Nucleation of superconductivity in a film in a uniform magnetic field

The linearized Ginzburg–Landau operator H = −∂²/∂x² + (−i∂/∂y − A(x))² acts in the continuum strip, with ∂ψ/∂x = 0 at x = 0 and ψ = 0 at x = 1.5. The field B = A′ is 1 for 0 < x < 1.5, and A(0) = 0. Enclose E, the bottom of the spectrum.

Bounds are rounded outwards (lower ones down, upper ones up), and the parabolas' minima are rounded down. Gaps come from the printed numbers.

Here A = x. For ψ = e^(iky)f(x), the potential for f is (A − k)², with lowest level E(k).

From above, take f = 9 − 4x² on 0 < x < 1.5.
x | ∫f² | ∫f′² | ∫Af² | ∫A²f²
0 to 1.5 | 324/5 | 72 | 243/8 | 729/35
The best k is ⟨A⟩ ≈ 0.46875, with energy 1.1111 + 0.3214 − 0.2197, so E ≤ 1.213.

A ranges from 0 to 1.5, and beyond those k the potential only rises. In between, E(k) − k² is a minimum of functions linear in k, so it's concave and lies above its chords. Fine step potentials bound E(k) at each node:
k | E(k) ≥ | parabola below E back to the last node (rounded) | its minimum
0 | 1.377 | – | –
0.5 | 1.194 | k² − 0.8660k + 1.3770 | 1.189 at 0.43
1.5 | 2.263 | k² − 0.9310k + 1.4095 | 1.194 at 0.5
The weakest stretch, 0 to 0.5, gives E ≥ 1.189.

Finite elements at k = 0.441 give E ≤ 1.190836. Adding nodes where the bound is weakest, with each E(k) bounded to five places:
nodes | weakest k | lower | gap/max abs(B) | seconds
2 | 0.45 | 1.170 | 0.021 | 0.03
4 | 0.44 | 1.19069 | 1.5e-4 | 0.05
5 | 0.44 | 1.190793 | 4.3e-5 | 0.06
With 5 nodes, the parabolas stay above the unrounded upper bound outside [0.4, 0.5], so any minimizing k lies there.

At k = 0.441, ⟨x⟩ ≈ 0.44, ⟨(A − k)²⟩ ≈ 0.0932 and E″ ≈ 1.9 (uncertified).